Handy–Bessis bounds for a linear rotor in the potential −5 cos θ − 4 cos²θ, with M = 0

A linear rigid rotor at an angle θ to a field has H = J² + V, with V = −5 cos θ − 4 cos²θ, in units of its rotational constant. Its angular momentum about the field is M = 0, and J is not truncated. Bound the lowest level of this sector, E₀.

Bounds, including derived ones, are rounded outwards (lower ones down, upper ones up). Widths come from the printed numbers.

Let z = cos θ, with a prime for d/dz. The lowest state has no node, so μₜ = ∫zᵗψ dz are the moments of a positive measure. For a test function h, (H − E)h = R with
  R = (z² − 1)h″ + 2zh′ + (−4z² − 5z − E)h.
At E = E₀, ∫Rψ dz = 0. Taking h = zᵗ gives
  −4μₜ₊₂ − 5μₜ₊₁ + [t(t + 1) − E]μₜ − t(t − 1)μₜ₋₂ = 0
With μ₀ = 1, in terms of E and μ₁,
  μ₂ = −0.25E − 1.25μ₁
  μ₃ = (5E + 33μ₁ − 4Eμ₁)/16
  μ₄ = (−32 − 49E + 4E² − 285μ₁ + 40Eμ₁)/64
  μ₅ = (160 + 485E − 40E² + 2625μ₁ − 524Eμ₁ + 16E²μ₁)/256
  μ₆ = (−3360 − 5449E + 716E² − 16E³ − 32085μ₁ + 6960Eμ₁ − 240E²μ₁)/1024

Their Hankel matrix must be positive, also when weighted by 1 − z². For instance,
  μ₂ − μ₁² = −0.25E − 1.25μ₁ − μ₁² ≥ 0
  μ₂μ₄ − μ₃² = (8E + 6E² − E³ + 40μ₁ + 50Eμ₁ − 5E²μ₁ + 84μ₁² + 16Eμ₁² − 4E²μ₁²)/64 ≥ 0
Where that fails, some h has R > 0, which the integral above forbids at E₀. At E = −6.5,
  h = z² + 0.5
  h′ = 2z
  h″ = 2
  R = −4z⁴ − 5z³ + 10.5z² − 2.5z + 1.25
R is positive for −1 < z < 1. As h > 0 too, the local energy E + R/h exceeds E, and E₀ > −6.5 (Barta).
At E = −4.767,
  h = z⁶ + 2z⁵ + 4z⁴ + 8.4z³ + 12.1z² + 11.12z + 5.09
  h′ = 6z⁵ + 10z⁴ + 16z³ + 25.2z² + 24.2z + 11.12
  h″ = 30z⁴ + 40z³ + 48z² + 50.4z + 24.2
  R = −4z⁸ − 13z⁷ + 20.767z⁶ + 15.934z⁵ − 21.332z⁴ − 4.1372z³ + 6.3207z² − 0.60096z + 0.06403
R is positive for −1 < z < 1, with minimum 0.013 at z ≈ 0.733. Also h > 0, so E₀ > −4.767.
At E = −4.6,
  h = −z⁴ − 1.4z³ − 1.3z² − 1.8z − 0.54
  h′ = −4z³ − 4.2z² − 2.6z − 1.8
  h″ = −12z² − 8.4z − 2.6
  R = 4z⁶ + 10.6z⁵ − 12.4z⁴ − 9.54z³ + 9.38z² − 0.78z + 0.116
R is positive for −1 < z < 1, with minimum 0.054 at z ≈ 0.797. Here h changes sign at z ≈ −0.370. Kept only where h < 0, so that hR < 0, the test function is a trial state of energy below E, so E₀ < −4.6.
At E = −4.753,
  h = −z⁶ − 2z⁵ − 4z⁴ − 8.7z³ − 12z² − 11.4z − 4.995
  h′ = −6z⁵ − 10z⁴ − 16z³ − 26.1z² − 24z − 11.4
  h″ = −30z⁴ − 40z³ − 48z² − 52.2z − 24
  R = 4z⁸ + 13z⁷ − 20.753z⁶ − 14.706z⁵ + 22.488z⁴ − 0.1511z³ − 4.056z² + 0.1908z + 0.258765
R is positive for −1 < z < 1, with minimum 0.016 at z ≈ 0.900. Here h changes sign at z ≈ −0.941, so E₀ < −4.753.
The table has the best bounds found as more moments are used, each with an exactly checked h. Diagonalization guides the search for E. The interval's width is relative to the first excitation energy in this sector, E₁ − E₀ ≈ 6.10.

moments up to | matrix size | E₀ | width | seconds
z² | 2 | [−9.1, 1.7] | 1.8 | 0.03
z⁴ | 3 | [−6.0, −2.5] | 0.57 | 0.03
z⁶ | 4 | [−4.89, −4.62] | 0.044 | 0.03
z⁸ | 5 | [−4.7651, −4.7553] | 0.0016 | 0.04
z¹⁰ | 6 | [−4.76028, −4.76007] | 3.4×10⁻⁵ | 0.05
z¹² | 7 | [−4.7601736, −4.7601710] | 4.3×10⁻⁷ | 0.06
z¹⁴ | 8 | [−4.76017232, −4.76017229] | 4.9×10⁻⁹ | 0.07

With moments up to z⁶: without the matrix weighted by 1 − z², only E₀ ≤ −1.3 is found.

E₀ is concave in the coefficient of z² in V, with slope ⟨z²⟩. The same method gives E₀ ≥ −5.0838372 at −4.5 and E₀ ≥ −4.4412107 at −3.5. The chords to E₀ ≤ −4.76017229 at −4 put ⟨z²⟩ in [0.6379, 0.6474], and diagonalization gives 0.6427.

Perturbation theory about the free rotor multiplies its lowest state by 1 + h₁ + h₂ + …, with
  h₁ = (15z + 4z²)/6
  h₂ = (900z + 1189z² + 600z³ + 72z⁴)/540
Its partial sums, of the terms as rounded, compare with the best bounds on E₀ as follows.

order | energy term | sum | (sum − nearer bound)/(E₁ − E₀)
0 and 1 | −4/3 ≈ −1.333 | −1.333 | 0.56
2 | −1189/270 ≈ −4.404 | −5.737 | −0.16
3 | −31756/8505 ≈ −3.734 | −9.471 | −0.77
4 | ≈ 4.394 | −5.077 | −0.052
5 | ≈ 16.284 | 11.207 | 2.6
6 | ≈ 1.502 | 12.709 | 2.9

Let E* be the lowest level for M = 1. With test functions (1 − z²)^(1/2) h,
  R = (z² − 1)h″ + 4zh′ + (−4z² − 5z + 2 − E)h
  −4μₜ₊₂ − 5μₜ₊₁ + [(t + 1)(t + 2) − E]μₜ − t(t − 1)μₜ₋₂ = 0
  μ₂ = 0.5 − 0.25E − 1.25μ₁
  μ₃ = (−10 + 5E + 49μ₁ − 4Eμ₁)/16
  μ₄ = (114 − 81E + 4E² − 485μ₁ + 40Eμ₁)/64
At E = −0.5,
  h = z⁴ + z³ + 2.2z² + 2.4z + 1.88
  h′ = 4z³ + 3z² + 4.4z + 2.4
  h″ = 12z² + 6z + 4.4
  R = −4z⁶ − 9z⁵ + 16.7z⁴ − 0.1z³ − 4.02z² + 0.2z + 0.3
R is positive for −1 < z < 1, with minimum 0.028 at z ≈ −0.329. Also h > 0, so E* > −0.5.
At E = −0.26,
  h = −z⁴ − 3z³ − 4.6z² − 5.6z − 3.86
  h′ = −4z³ − 9z² − 9.2z − 5.6
  h″ = −12z² − 18z − 9.2
  R = 4z⁶ + 17z⁵ + 3.14z⁴ − 15.38z³ − 0.956z² + 2.244z + 0.4764
R is positive for −1 < z < 1, with minimum 0.072 at z ≈ 0.598. Here h < 0, so the local energy E + R/h is below E, and E* < −0.26.
Moments up to z¹⁴ put E* in [−0.37631989, −0.37631987], and E* − E₀ in [4.38385240, 4.38385245].